# Anderson's bound from overlapping clusters, with boundary terms: 6 electrons in 5 orbitals of the molecule C#[C][GaH][OH]

The molecule C₂H₃GaO (SMILES C#[C][GaH][OH], with its heavy atoms numbered from the left). Bond lengths in Å: C1–C2 1.21; C2–Ga 1.96. We keep 6 electrons in 5 atom-centred combinations of RHF/def2-SVP orbitals, and freeze the other 48. They are 1 = sp(C2→Ga), 2 = sp(Ga→C2), 3 = sp(O), 4 = p(C1), 5 = p(C2). Only the Coulomb integrals (pp|qq) and the larger exchange integrals (pq|pq) are kept, and the mean field of the others is included in h. Off-diagonal elements of h that are smaller than 40 millihartree are dropped.

H = Σ h_pq E_pq + ½ Σ (pq|rs) (E_pq E_rs − δ_qr E_ps), where E_pq = a†_p↑ a_q↑ + a†_p↓ a_q↓. It is defined by these rounded integrals, in units of 10 millihartree, with h_pq = h_qp and (pq|rs) = (qp|rs) = (rs|pq). Any others are zero.
h11 = −227, h22 = −154, h33 = −200, h44 = −148, h55 = −198, h12 = −30, h13 = −4, h23 = 9, h45 = −19
(11|11) = 76, (11|22) = 37, (11|33) = 18, (11|44) = 30, (11|55) = 59, (22|22) = 39, (22|33) = 25, (22|44) = 19, (22|55) = 30, (33|33) = 80, (33|44) = 12, (33|55) = 16, (44|44) = 61, (44|55) = 35, (55|55) = 63
(15|15) = 7

Proved bounds are rounded outwards, and the gaps between them come from the printed numbers. Means, estimates and other approximate numbers below are rounded one at a time, so a list of them can miss its exact total in the last digit, and one that shows as zero may just be small. The bounds and gains that are used to compare choices come from unrounded coefficients, so a proof with rounded ones can differ from them. Choices that are combined are tuned again together, so their gains do not simply add.

The aim is to bound the lowest energy E of 6 electrons from below. If H is a sum of terms H_c on small clusters, and each has the lowest level e_c, then every H_c − e_c is a sum of squares, and E ≥ Σ e_c. Let z1 = E_11 − 1 be the excess of electrons in orbital 1, S1 its spin, T12 = E_12 + E_21 a hop and P12 = (E_12² + E_21²)/2 a pair hop, and so on.

## A trial state

For an upper bound use a Gutzwiller state ψ. Start from the determinant with these molecular orbitals, given as unnormalized combinations of orbitals 1 to 5:
two electrons in each of (20, 11, 0, 0, 0), (1, −2, 20, 0, 0) and (0, 0, 0, 1, 1)
Expand it in occupations of the original orbitals, and multiply each term by g_p for every doubly occupied p, with g = (0.75, 1, 0.7, 0.7, 0.7).
Summing exactly over its determinants gives ⟨z⟩ ≈ (0.39, −0.34, 0.96, 0.00, 0.00) and E ≤ −784.45.

## Making H short-ranged

Choose a few clusters so that every hop and exchange integral lies in one, preferring those whose couplings are strong and share an orbital: A = {1, 2, 3}, B = {1, 2, 5} and C = {1, 4, 5}. We allow at most four clusters of three orbitals, and stop sooner if an extra one would add little in that respect.
In terms of the z, H has the constant −649.5, the linear terms −48.5 z1 − 23.5 z2 − 89 z3 − 21.5 z4 − 30 z5, and the repulsion ½ Σ J_pq z_p z_q, with J_pq = (pp|qq) − ½ (pq|pq) for p ≠ q and J_pp = (pp|pp). An exchange integral also contributes (pq|pq)(P_pq − 2 S_p·S_q). The repulsion reaches beyond the clusters, so split it into a part that fits inside them and a long-ranged part W(z) that is a sum of squares when the charges add up to zero. The more is kept inside, the less is lost with W. Tuned numerically for clusters that share each term equally, and rounded, the part inside is
16.4 z1² − 3.4 z2² + 37 z3² + 8 z4² + 2.1 z5² − 7.1 z1 z2 − 5.7 z1 z3 + 6.7 z1 z4 + 28.9 z1 z5 + 1.4 z2 z3 + 8.1 z2 z5 − 16.7 z4 z5
Exact elimination shows that the rest, W, is nonnegative for charges that add up to zero. So W(z − m) ≥ 0 for m = (0.4, −0.3, 0.9, 0, 0), which is near ⟨z⟩ and has the same sum as z. Dropping that square leaves W(z) − W(z − m), which has at most a constant and terms that are linear in z. Since Σ z = 1, we can also take a tuned chemical potential μ = −7.5 from every linear term and put it in the constant, which matters because the number of electrons in a cluster is not fixed. Then
H ≥ −661.815 − 15.62 z1 + 9.14 z2 − 73.7 z3 + 0.42 z4 − 4.03 z5 + 16.4 z1² − 3.4 z2² + 37 z3² + 8 z4² + 2.1 z5² − 7.1 z1 z2 − 5.7 z1 z3 + 6.7 z1 z4 + 28.9 z1 z5 + 1.4 z2 z3 + 8.1 z2 z5 − 16.7 z4 z5 − 30 T12 − 4 T13 − 14 S1·S5 + 7 P15 + 9 T23 − 19 T45

## Equal shares

Divide each term about equally among the clusters that contain it:
HA = −5.2 z1 + 4.6 z2 − 73.7 z3 + 5.5 z1² − 1.7 z2² + 37 z3² − 3.5 z1 z2 − 15 T12 − 5.7 z1 z3 − 4 T13 + 1.4 z2 z3 + 9 T23
HB = −5.2 z1 + 4.54 z2 − 2 z5 + 5.5 z1² − 1.7 z2² + 1.1 z5² − 3.6 z1 z2 − 15 T12 + 14.4 z1 z5 − 7 S1·S5 + 3.5 P15 + 8.1 z2 z5
HC = −5.22 z1 + 0.42 z4 − 2.03 z5 + 5.4 z1² + 8 z4² + z5² + 6.7 z1 z4 + 14.5 z1 z5 − 7 S1·S5 + 3.5 P15 − 16.7 z4 z5 − 19 T45

| cluster | lowest level, rounded down, with its three best numbers of electrons |
| --- | --- |
| A | −55.2 with 3 (doublet); −70.23 with 4 (singlet); −54.73 with 5 (doublet) |
| B | −27.79 with 2 (singlet); −27.9 with 3 (doublet); −27.87 with 4 (singlet) |
| C | −27.55 with 2 (singlet); −27.5 with 3 (doublet); −27.61 with 4 (singlet) |

So E ≥ −661.815 − 70.23 − 27.9 − 27.61 = −787.555.

## Where the clusters disagree

The bound can be low because we dropped a square, or because the separate ground states of the clusters fail to fit together into one state of all the electrons. To fit, they must at least agree about the orbitals that they share. We compare seven types of operator on those orbitals: charges, squared charges, products of charges, hops, spin couplings, pair hops and hops times charges, by which we mean (z_p + z_q) T_pq. Here are the means in those ground states, for up to three operators of each type, on which they differ most.

| operator | in each cluster | in ψ |
| --- | --- | --- |
| z1 | 0.43 in A, 0.24 in B, 0.91 in C | 0.39 |
| z2 | −0.38 in A, −0.24 in B | −0.34 |
| z5 | 0.00 in B, −0.03 in C | 0.00 |
| z1² | 0.56 in A, 0.47 in B, 1.00 in C | 0.53 |
| z2² | 0.54 in A, 0.47 in B | 0.51 |
| z5² | 0.00 in B, 0.38 in C | 0.33 |
| z1 z2 | −0.52 in A, −0.47 in B | −0.50 |
| T12 | 1.76 in A, 1.92 in B | 1.80 |
| S1·S2 | −0.32 in A, −0.39 in B | −0.34 |
| P12 | 0.34 in A, 0.41 in B | 0.34 |
| (z1 + z2) T12 | 0.05 in A, 0.00 in B | 0.04 |
| z1 z5 | 0.00 in B, −0.12 in C | 0.00 |
| S1·S5 | 0.04 in B, 0.00 in C | 0.00 |
| P15 | 0.00 in B, −0.19 in C | 0.00 |

Adding x times an operator to one cluster and taking it from another leaves the sum unchanged. To first order it raises the bound by x times the difference of the means, so it should be added where its mean is larger. But that holds only until another level of a cluster becomes its lowest, which can be almost at once, as tuning μ tends to leave two levels nearly tied. So the means are only a guide. Even operators that aren't in H can be moved.

Here is the bound when some types of operator may be moved in the best way, with μ and the split of the repulsion tuned again each time (computed, not proved). With exactly equal shares it is about −787.40, and all the types together would give about −785.26. To find which of them matter, add them one at a time, best first. Stop at four, or once all the rest would gain less than 1 millihartree or 8% of the remaining gap to the upper bound. Besides rounding, two things can make a proof fall short of these bounds: its tuning favours small coefficients, and leaves W a safety margin.

Alone: charges, −785.76; squared charges, −786.68; products of charges, −787.21; hops, −786.96; spin couplings, −787.11; pair hops, −787.30; hops times charges, −787.09. Take the charges.

Adding next: squared charges, −785.38; products of charges, −785.61; hops, −785.76; spin couplings, −785.76; pair hops, −785.76; hops times charges, −785.66. Take the squared charges.

Adding next: products of charges, −785.37; hops, −785.30; spin couplings, −785.38; pair hops, −785.35; hops times charges, −785.38. Take the hops.

## A second bound

Tuned again for that choice, and rounded, the part inside is
19.7 z1² + 9.1 z2² + 36.8 z3² + 15 z4² + 12 z5² + 8.4 z1 z2 − 3.4 z1 z3 + 3 z1 z4 + 24.5 z1 z5 + 11.5 z2 z3 + 7 z2 z5
Exact elimination shows that the new W is also nonnegative for charges that add up to zero. With the same m, and μ = −6.3,
H ≥ −662.883 − 16.88 z1 + 0.15 z2 − 72.43 z3 + 0.7 z4 − 3.8 z5 + 19.7 z1² + 9.1 z2² + 36.8 z3² + 15 z4² + 12 z5² + 8.4 z1 z2 − 3.4 z1 z3 + 3 z1 z4 + 24.5 z1 z5 + 11.5 z2 z3 + 7 z2 z5 − 30 T12 − 4 T13 − 14 S1·S5 + 7 P15 + 9 T23 − 19 T45

Letting the charges, squared charges and hops move, and rounding, gives
HA = 10.9 z1 + 6.7 z2 − 72.43 z3 + 5.7 z1² + 5.5 z2² + 36.8 z3² + 4.2 z1 z2 − 10.3 T12 − 3.4 z1 z3 − 4 T13 + 11.5 z2 z3 + 9 T23
HB = −27.5 z1 − 6.55 z2 − 1.9 z5 + 13.6 z1² + 3.6 z2² + 0.2 z5² + 4.2 z1 z2 − 19.7 T12 + 12.3 z1 z5 − 7 S1·S5 + 3.5 P15 + 7 z2 z5
HC = −0.28 z1 + 0.7 z4 − 1.9 z5 + 0.4 z1² + 15 z4² + 11.8 z5² + 3 z1 z4 + 12.2 z1 z5 − 7 S1·S5 + 3.5 P15 − 19 T45

| cluster | lowest level, rounded down, with its three best numbers of electrons |
| --- | --- |
| A | −49.82 with 2 (singlet); −57.97 with 3 (doublet); −57.96 with 4 (singlet) |
| B | −37.46 with 2 (singlet); −37.45 with 3 (doublet); −37.49 with 4 (singlet) |
| C | −27.17 with 2 (singlet); −27.14 with 3 (doublet); −27.12 with 4 (singlet) |

So E ≥ −662.883 − 57.97 − 37.49 − 27.17 = −785.513.

The lower bound is at most 1.07 below the upper bound. Evaluating each nonnegative part in ψ shows where that slack lies.

| part | slack |
| --- | --- |
| the dropped square W(z − m) | 0.04 |
| cluster A, above its lowest level | 0.02 |
| cluster B, above its lowest level | 0.61 |
| cluster C, above its lowest level | 0.38 |
| rounding of the total and of the rows above | 0.02 |

## Result

So, rounding outwards, −785.52 ≤ E ≤ −784.45 is proved for this Hamiltonian. The window is 1.07 wide (about 11 millihartree). Diagonalizing in floating point gives E ≈ −784.88, which isn't part of the proof.

# The same method for 9 electrons in 6 orbitals of SeF at 2.15 Å

SeF, with its nuclei 2.15 Å apart along z. We keep 9 electrons in 6 atom-centred combinations of ROHF/def2-SVP orbitals of the doublet, and freeze the other 34. They are 1 = p(Se→F), 2 = p(F→Se), 3 = py(F), 4 = px(F), 5 = px(Se), 6 = py(Se). Only the Coulomb integrals (pp|qq) and the larger exchange integrals (pq|pq) are kept, and the mean field of the others is included in h. Off-diagonal elements of h that are smaller than 40 millihartree are dropped.

H = Σ h_pq E_pq + ½ Σ (pq|rs) (E_pq E_rs − δ_qr E_ps), where E_pq = a†_p↑ a_q↑ + a†_p↓ a_q↓. It is defined by these rounded integrals, in units of 10 millihartree, with h_pq = h_qp and (pq|rs) = (qp|rs) = (rs|pq). Any others are zero.
h11 = −300, h22 = −523, h33 = −503, h44 = −504, h55 = −268, h66 = −269, h12 = −15
(11|11) = 45, (11|22) = 32, (11|33) = 28, (11|44) = 28, (11|55) = 39, (11|66) = 39, (22|22) = 95, (22|33) = 81, (22|44) = 81, (22|55) = 24, (22|66) = 24, (33|33) = 89, (33|44) = 81, (33|55) = 22, (33|66) = 23, (44|44) = 90, (44|55) = 22, (44|66) = 22, (55|55) = 44, (55|66) = 39, (66|66) = 44
(15|15) = 3, (16|16) = 3, (23|23) = 5, (24|24) = 5, (34|34) = 4, (56|56) = 3

The aim is to bound the lowest energy E of 9 electrons from below.

## A trial state

For an upper bound use a Gutzwiller state ψ. Start from the determinant with these molecular orbitals, given as unnormalized combinations of orbitals 1 to 6:
two electrons in each of (1, 2, 0, 0, 0, 0), (0, 0, 1, 0, 0, 0), (0, 0, 0, 1, 0, 0) and (0, 0, 0, 0, 1, 0)
one up electron in (0, 0, 0, 0, 0, 1)
Expand it in occupations of the original orbitals, and multiply each term by g_p for every doubly occupied p, with g = (0.6, 0.6, 1, 1, 1, 1).
Summing exactly over its determinants gives ⟨z⟩ ≈ (−0.38, 0.38, 1.00, 1.00, 1.00, 0.00) and E ≤ −2142.48.

## Making H short-ranged

Choose a few clusters so that every hop and exchange integral lies in one, preferring those whose couplings are strong and share an orbital: A = {1, 2, 3, 4} and B = {1, 2, 5, 6}. We allow at most three clusters of four orbitals, and stop sooner if an extra one would add little in that respect.
In terms of the z, H has the constant −1793.5, the linear terms −114.5 z1 − 238.5 z2 − 228 z3 − 229.5 z4 − 103 z5 − 103 z6, and the repulsion ½ Σ J_pq z_p z_q, with J_pq = (pp|qq) − ½ (pq|pq) for p ≠ q and J_pp = (pp|pp). An exchange integral also contributes (pq|pq)(P_pq − 2 S_p·S_q). The repulsion reaches beyond the clusters, so split it into a part that fits inside them and a long-ranged part W(z) that is a sum of squares when the charges add up to zero. Tuned numerically for clusters that share each term equally, and rounded, the part inside is
5.1 z1² + 1.8 z2² + 5 z3² + 4.8 z4² + 5.6 z5² + 10.5 z6² − 9.4 z1 z2 − 2 z1 z3 − 1.7 z1 z4 + 4.2 z1 z5 + 8.7 z1 z6 − 5.4 z2 z3 − 6.1 z2 z4 − 10.2 z2 z5 − 10.1 z2 z6 + 3 z3 z4 + 10.1 z5 z6
Exact elimination shows that the rest, W, is nonnegative for charges that add up to zero. So W(z − m) ≥ 0 for m = (−0.4, 0.4, 1, 1, 1, 0), which is near ⟨z⟩ and has the same sum as z. Dropping that square leaves W(z) − W(z − m), which has at most a constant and terms that are linear in z. Since Σ z = 3, we can also take a tuned chemical potential μ = −21.4 from every linear term and put it in the constant, which matters because the number of electrons in a cluster is not fixed. Then
H ≥ −2121.152 + 2.54 z1 + 5.6 z2 − 8.04 z3 − 7.74 z4 − 4.44 z5 − 7.08 z6 + 5.1 z1² + 1.8 z2² + 5 z3² + 4.8 z4² + 5.6 z5² + 10.5 z6² − 9.4 z1 z2 − 2 z1 z3 − 1.7 z1 z4 + 4.2 z1 z5 + 8.7 z1 z6 − 5.4 z2 z3 − 6.1 z2 z4 − 10.2 z2 z5 − 10.1 z2 z6 + 3 z3 z4 + 10.1 z5 z6 − 15 T12 − 6 S1·S5 + 3 P15 − 6 S1·S6 + 3 P16 − 10 S2·S3 + 5 P23 − 10 S2·S4 + 5 P24 − 8 S3·S4 + 4 P34 − 6 S5·S6 + 3 P56

## Equal shares

Divide each term about equally among the clusters that contain it:
HA = 1.3 z1 + 2.8 z2 − 8.04 z3 − 7.74 z4 + 2.5 z1² + 0.9 z2² + 5 z3² + 4.8 z4² − 4.7 z1 z2 − 7.5 T12 − 2 z1 z3 − 1.7 z1 z4 − 5.4 z2 z3 − 10 S2·S3 + 5 P23 − 6.1 z2 z4 − 10 S2·S4 + 5 P24 + 3 z3 z4 − 8 S3·S4 + 4 P34
HB = 1.24 z1 + 2.8 z2 − 4.44 z5 − 7.08 z6 + 2.6 z1² + 0.9 z2² + 5.6 z5² + 10.5 z6² − 4.7 z1 z2 − 7.5 T12 + 4.2 z1 z5 − 6 S1·S5 + 3 P15 + 8.7 z1 z6 − 6 S1·S6 + 3 P16 − 10.2 z2 z5 − 10.1 z2 z6 + 10.1 z5 z6 − 6 S5·S6 + 3 P56

| cluster | lowest level, rounded down, with its three best numbers of electrons |
| --- | --- |
| A | −15.38 with 5 (doublet); −15.39 with 6 (singlet); −15.38 with 8 (singlet) |
| B | −13.75 with 4 (triplet); −13.79 with 5 (doublet); −13.69 with 6 (singlet) |

So E ≥ −2121.152 − 15.39 − 13.79 = −2150.332.

## Where the clusters disagree

The bound can be low because we dropped a square, or because the separate ground states of the clusters fail to fit together into one state of all the electrons. Here are the means in those ground states, for up to three operators of each type, on which they differ most.

| operator | in each cluster | in ψ |
| --- | --- | --- |
| z1 | −0.21 in A, −0.60 in B | −0.38 |
| z2 | 0.22 in A, 0.61 in B | 0.38 |
| z1² | 0.43 in A, 0.65 in B | 0.43 |
| z2² | 0.43 in A, 0.65 in B | 0.43 |
| z1 z2 | −0.42 in A, −0.64 in B | −0.43 |
| T12 | 1.89 in A, 1.56 in B | 1.70 |
| S1·S2 | −0.43 in A, −0.26 in B | −0.42 |
| P12 | 0.36 in A, 0.23 in B | 0.20 |

Here is the bound when some types of operator may be moved in the best way, with μ and the split of the repulsion tuned again each time (computed, not proved). With exactly equal shares it is about −2150.15, and all the types together would give about −2142.74.

Alone: charges, −2142.85; squared charges, −2148.64; products of charges, −2148.80; hops, −2149.15; spin couplings, −2149.00; pair hops, −2149.92; hops times charges, −2150.15. Take the charges.

Adding next: squared charges, −2142.85; products of charges, −2142.85; hops, −2142.83; spin couplings, −2142.83; pair hops, −2142.85; hops times charges, −2142.85. Take the spin couplings.

## A second bound

Tuned again for that choice, and rounded, the part inside is
5.9 z1² + 10.1 z2² + 14.1 z3² + 13.6 z4² + 16.4 z5² + 15.3 z6² − 21.9 z1 z2 − 9.5 z1 z3 − 9.8 z1 z4 + 15.8 z1 z5 + 15.3 z1 z6 + 19.8 z2 z3 + 19.5 z2 z4 − 18.3 z2 z5 − 18.8 z2 z6 + 17.9 z3 z4 + 25.7 z5 z6
Exact elimination shows that the new W is also nonnegative for charges that add up to zero. With the same m, and μ = −23.1,
H ≥ −2060.516 + 13.88 z1 − 47.04 z2 − 52.52 z3 − 52.02 z4 − 16.46 z5 − 14.86 z6 + 5.9 z1² + 10.1 z2² + 14.1 z3² + 13.6 z4² + 16.4 z5² + 15.3 z6² − 21.9 z1 z2 − 9.5 z1 z3 − 9.8 z1 z4 + 15.8 z1 z5 + 15.3 z1 z6 + 19.8 z2 z3 + 19.5 z2 z4 − 18.3 z2 z5 − 18.8 z2 z6 + 17.9 z3 z4 + 25.7 z5 z6 − 15 T12 − 6 S1·S5 + 3 P15 − 6 S1·S6 + 3 P16 − 10 S2·S3 + 5 P23 − 10 S2·S4 + 5 P24 − 8 S3·S4 + 4 P34 − 6 S5·S6 + 3 P56

Letting the charges and spin couplings move, and rounding, gives
HA = 24 z1 − 51.1 z2 − 52.52 z3 − 52.02 z4 + 3 z1² + 5 z2² + 14.1 z3² + 13.6 z4² − 10.9 z1 z2 − 7.5 T12 − 2.1 S1·S2 − 9.5 z1 z3 − 9.8 z1 z4 + 19.8 z2 z3 − 10 S2·S3 + 5 P23 + 19.5 z2 z4 − 10 S2·S4 + 5 P24 + 17.9 z3 z4 − 8 S3·S4 + 4 P34
HB = −10.12 z1 + 4.06 z2 − 16.46 z5 − 14.86 z6 + 2.9 z1² + 5.1 z2² + 16.4 z5² + 15.3 z6² − 11 z1 z2 − 7.5 T12 + 2.1 S1·S2 + 15.8 z1 z5 − 6 S1·S5 + 3 P15 + 15.3 z1 z6 − 6 S1·S6 + 3 P16 − 18.3 z2 z5 − 18.8 z2 z6 + 25.7 z5 z6 − 6 S5·S6 + 3 P56

| cluster | lowest level, rounded down, with its three best numbers of electrons |
| --- | --- |
| A | −69.02 with 5 (doublet); −68.96 with 6 (singlet); −68.94 with 8 (singlet) |
| B | −13.45 with 4 (triplet); −13.41 with 5 (doublet); −13.36 with 6 (singlet) |

So E ≥ −2060.516 − 69.02 − 13.45 = −2142.986.

The lower bound is at most 0.51 below the upper bound.

| part | slack |
| --- | --- |
| the dropped square W(z − m) | 0.03 |
| cluster A, above its lowest level | 0.11 |
| cluster B, above its lowest level | 0.37 |

## Result

So, rounding outwards, −2142.99 ≤ E ≤ −2142.48 is proved for this Hamiltonian. The window is 0.51 wide (about 5.1 millihartree). Diagonalizing in floating point gives E ≈ −2142.74, which isn't part of the proof.

# The same method for 9 electrons in 6 orbitals of SeF at 2.55 Å

SeF, with its nuclei 2.55 Å apart along z. We keep 9 electrons in 6 atom-centred combinations of ROHF/def2-SVP orbitals of the doublet, and freeze the other 34. They are 1 = p(Se→F), 2 = p(F→Se), 3 = py(F), 4 = px(F), 5 = px(Se), 6 = py(Se). Only the Coulomb integrals (pp|qq) and the larger exchange integrals (pq|pq) are kept, and the mean field of the others is included in h. Off-diagonal elements of h that are smaller than 40 millihartree are dropped.

H = Σ h_pq E_pq + ½ Σ (pq|rs) (E_pq E_rs − δ_qr E_ps), where E_pq = a†_p↑ a_q↑ + a†_p↓ a_q↓. It is defined by these rounded integrals, in units of 10 millihartree, with h_pq = h_qp and (pq|rs) = (qp|rs) = (rs|pq). Any others are zero.
h11 = −273, h22 = −492, h33 = −487, h44 = −488, h55 = −252, h66 = −253, h12 = −7
(11|11) = 44, (11|22) = 26, (11|33) = 23, (11|44) = 23, (11|55) = 38, (11|66) = 39, (22|22) = 89, (22|33) = 80, (22|44) = 80, (22|55) = 21, (22|66) = 21, (33|33) = 90, (33|44) = 81, (33|55) = 19, (33|66) = 19, (44|44) = 90, (44|55) = 19, (44|66) = 19, (55|55) = 44, (55|66) = 39, (66|66) = 44
(15|15) = 3, (16|16) = 3, (23|23) = 5, (24|24) = 5, (34|34) = 4, (56|56) = 3

The aim is to bound the lowest energy E of 9 electrons from below.

## A trial state

For an upper bound use a Gutzwiller state ψ. Start from the determinant with these molecular orbitals, given as unnormalized combinations of orbitals 1 to 6:
two electrons in each of (3, 5, 0, 0, 0, 0), (0, 0, 1, 0, 0, 0), (0, 0, 0, 1, 0, 0) and (0, 0, 0, 0, 1, 0)
one up electron in (0, 0, 0, 0, 0, 1)
Expand it in occupations of the original orbitals, and multiply each term by g_p for every doubly occupied p, with g = (0.4, 0.4, 1, 1, 1, 1).
Summing exactly over its determinants gives ⟨z⟩ ≈ (−0.15, 0.15, 1.00, 1.00, 1.00, 0.00) and E ≤ −2033.53.

## Making H short-ranged

Choose a few clusters so that every hop and exchange integral lies in one, preferring those whose couplings are strong and share an orbital: A = {1, 2, 3, 4} and B = {1, 2, 5, 6}. We allow at most three clusters of four orbitals, and stop sooner if an extra one would add little in that respect.
In terms of the z, H has the constant −1709.5, the linear terms −105 z1 − 224.5 z2 − 224.5 z3 − 225.5 z4 − 97 z5 − 97 z6, and the repulsion ½ Σ J_pq z_p z_q, with J_pq = (pp|qq) − ½ (pq|pq) for p ≠ q and J_pp = (pp|pp). An exchange integral also contributes (pq|pq)(P_pq − 2 S_p·S_q). The repulsion reaches beyond the clusters, so split it into a part that fits inside them and a long-ranged part W(z) that is a sum of squares when the charges add up to zero. Tuned numerically for clusters that share each term equally, and rounded, the part inside is
5.3 z1² + 6.5 z2² + 3.4 z3² + 3.4 z4² + 8.1 z5² + 5.8 z6² − 2.1 z1 z2 + 0.9 z1 z3 + 0.9 z1 z4 + 6 z1 z5 + 4.8 z1 z6 − 1.3 z2 z3 − 1.3 z2 z4 − 4 z2 z5 − 4.3 z2 z6 − 4.2 z3 z4 + 7.6 z5 z6
Exact elimination shows that the rest, W, is nonnegative for charges that add up to zero. So W(z − m) ≥ 0 for m = (−0.2, 0.2, 1, 1, 1, 0), which is near ⟨z⟩ and has the same sum as z. Dropping that square leaves W(z) − W(z − m), which has at most a constant and terms that are linear in z. Since Σ z = 3, we can also take a tuned chemical potential μ = −24.8 from every linear term and put it in the constant, which matters because the number of electrons in a cluster is not fixed. Then
H ≥ −2024.844 − 6.56 z1 − 7.52 z2 − 2.96 z3 − 3.96 z4 − 7.5 z5 − 5.78 z6 + 5.3 z1² + 6.5 z2² + 3.4 z3² + 3.4 z4² + 8.1 z5² + 5.8 z6² − 2.1 z1 z2 + 0.9 z1 z3 + 0.9 z1 z4 + 6 z1 z5 + 4.8 z1 z6 − 1.3 z2 z3 − 1.3 z2 z4 − 4 z2 z5 − 4.3 z2 z6 − 4.2 z3 z4 + 7.6 z5 z6 − 7 T12 − 6 S1·S5 + 3 P15 − 6 S1·S6 + 3 P16 − 10 S2·S3 + 5 P23 − 10 S2·S4 + 5 P24 − 8 S3·S4 + 4 P34 − 6 S5·S6 + 3 P56

## Equal shares

Divide each term about equally among the clusters that contain it:
HA = −3.3 z1 − 3.8 z2 − 2.96 z3 − 3.96 z4 + 2.6 z1² + 3.3 z2² + 3.4 z3² + 3.4 z4² − 1.1 z1 z2 − 3.5 T12 + 0.9 z1 z3 + 0.9 z1 z4 − 1.3 z2 z3 − 10 S2·S3 + 5 P23 − 1.3 z2 z4 − 10 S2·S4 + 5 P24 − 4.2 z3 z4 − 8 S3·S4 + 4 P34
HB = −3.26 z1 − 3.72 z2 − 7.5 z5 − 5.78 z6 + 2.7 z1² + 3.2 z2² + 8.1 z5² + 5.8 z6² − z1 z2 − 3.5 T12 + 6 z1 z5 − 6 S1·S5 + 3 P15 + 4.8 z1 z6 − 6 S1·S6 + 3 P16 − 4 z2 z5 − 4.3 z2 z6 + 7.6 z5 z6 − 6 S5·S6 + 3 P56

| cluster | lowest level, rounded down, with its three best numbers of electrons |
| --- | --- |
| A | −9.43 with 4 (triplet); −9.47 with 5 (quartet); −9.41 with 7 (doublet) |
| B | −7.38 with 4 (triplet); −7.43 with 5 (doublet); −7.36 with 6 (triplet) |

So E ≥ −2024.844 − 9.47 − 7.43 = −2041.744.

## Where the clusters disagree

The bound can be low because we dropped a square, or because the separate ground states of the clusters fail to fit together into one state of all the electrons. Here are the means in those ground states, for up to three operators of each type, on which they differ most.

| operator | in each cluster | in ψ |
| --- | --- | --- |
| z1 | 0.80 in A, −0.51 in B | −0.15 |
| z2 | 0.20 in A, 0.54 in B | 0.15 |
| z1² | 0.80 in A, 0.58 in B | 0.20 |
| z2² | 0.20 in A, 0.58 in B | 0.20 |
| z1 z2 | 0.00 in A, −0.54 in B | −0.20 |
| T12 | 0.80 in A, 1.55 in B | 1.45 |
| S1·S2 | 0.00 in A, −0.29 in B | −0.60 |
| P12 | 0.00 in A, 0.19 in B | 0.13 |
| (z1 + z2) T12 | 0.80 in A, 0.00 in B | 0.00 |

Here is the bound when some types of operator may be moved in the best way, with μ and the split of the repulsion tuned again each time (computed, not proved). With exactly equal shares it is about −2041.49, and all the types together would give about −2034.39.

Alone: charges, −2034.61; squared charges, −2040.86; products of charges, −2040.85; hops, −2041.23; spin couplings, −2040.95; pair hops, −2041.42; hops times charges, −2041.47. Take the charges.

Adding next: squared charges, −2034.60; products of charges, −2034.60; hops, −2034.57; spin couplings, −2034.41; pair hops, −2034.60; hops times charges, −2034.61. Take the spin couplings.

## A second bound

Tuned again for that choice, and rounded, the part inside is
5.2 z1² + 25.6 z2² + 28.9 z3² + 27.5 z4² + 12.3 z5² + 12.2 z6² − 9.5 z1 z2 − 5.8 z1 z3 − 6.2 z1 z4 + 10.5 z1 z5 + 11.5 z1 z6 + 46.2 z2 z3 + 45.8 z2 z4 − 7 z2 z5 − 7 z2 z6 + 45.5 z3 z4 + 18.1 z5 z6
Exact elimination shows that the new W is also nonnegative for charges that add up to zero. With the same m, and μ = −21.6,
H ≥ −1890.508 + 0.98 z1 − 111.44 z2 − 117.7 z3 − 115.9 z4 − 17.6 z5 − 17.6 z6 + 5.2 z1² + 25.6 z2² + 28.9 z3² + 27.5 z4² + 12.3 z5² + 12.2 z6² − 9.5 z1 z2 − 5.8 z1 z3 − 6.2 z1 z4 + 10.5 z1 z5 + 11.5 z1 z6 + 46.2 z2 z3 + 45.8 z2 z4 − 7 z2 z5 − 7 z2 z6 + 45.5 z3 z4 + 18.1 z5 z6 − 7 T12 − 6 S1·S5 + 3 P15 − 6 S1·S6 + 3 P16 − 10 S2·S3 + 5 P23 − 10 S2·S4 + 5 P24 − 8 S3·S4 + 4 P34 − 6 S5·S6 + 3 P56

Letting the charges and spin couplings move, and rounding, gives
HA = 12.4 z1 − 102.6 z2 − 117.7 z3 − 115.9 z4 + 2.6 z1² + 12.8 z2² + 28.9 z3² + 27.5 z4² − 4.8 z1 z2 − 3.5 T12 − 3.1 S1·S2 − 5.8 z1 z3 − 6.2 z1 z4 + 46.2 z2 z3 − 10 S2·S3 + 5 P23 + 45.8 z2 z4 − 10 S2·S4 + 5 P24 + 45.5 z3 z4 − 8 S3·S4 + 4 P34
HB = −11.42 z1 − 8.84 z2 − 17.6 z5 − 17.6 z6 + 2.6 z1² + 12.8 z2² + 12.3 z5² + 12.2 z6² − 4.7 z1 z2 − 3.5 T12 + 3.1 S1·S2 + 10.5 z1 z5 − 6 S1·S5 + 3 P15 + 11.5 z1 z6 − 6 S1·S6 + 3 P16 − 7 z2 z5 − 7 z2 z6 + 18.1 z5 z6 − 6 S5·S6 + 3 P56

| cluster | lowest level, rounded down, with its three best numbers of electrons |
| --- | --- |
| A | −132.15 with 5 (doublet); −132.65 with 6 (triplet); −132.63 with 7 (doublet) |
| B | −11.47 with 5 (doublet); −11.42 with 6 (triplet); −11.36 with 7 (doublet) |

So E ≥ −1890.508 − 132.65 − 11.47 = −2034.628.

The lower bound is at most 1.10 below the upper bound.

| part | slack |
| --- | --- |
| the dropped square W(z − m) | 0.04 |
| cluster A, above its lowest level | 0.09 |
| cluster B, above its lowest level | 0.96 |
| rounding of the total and of the rows above | 0.01 |

## Result

So, rounding outwards, −2034.63 ≤ E ≤ −2033.53 is proved for this Hamiltonian. The window is 1.10 wide (about 11 millihartree). Diagonalizing in floating point gives E ≈ −2034.39, which isn't part of the proof.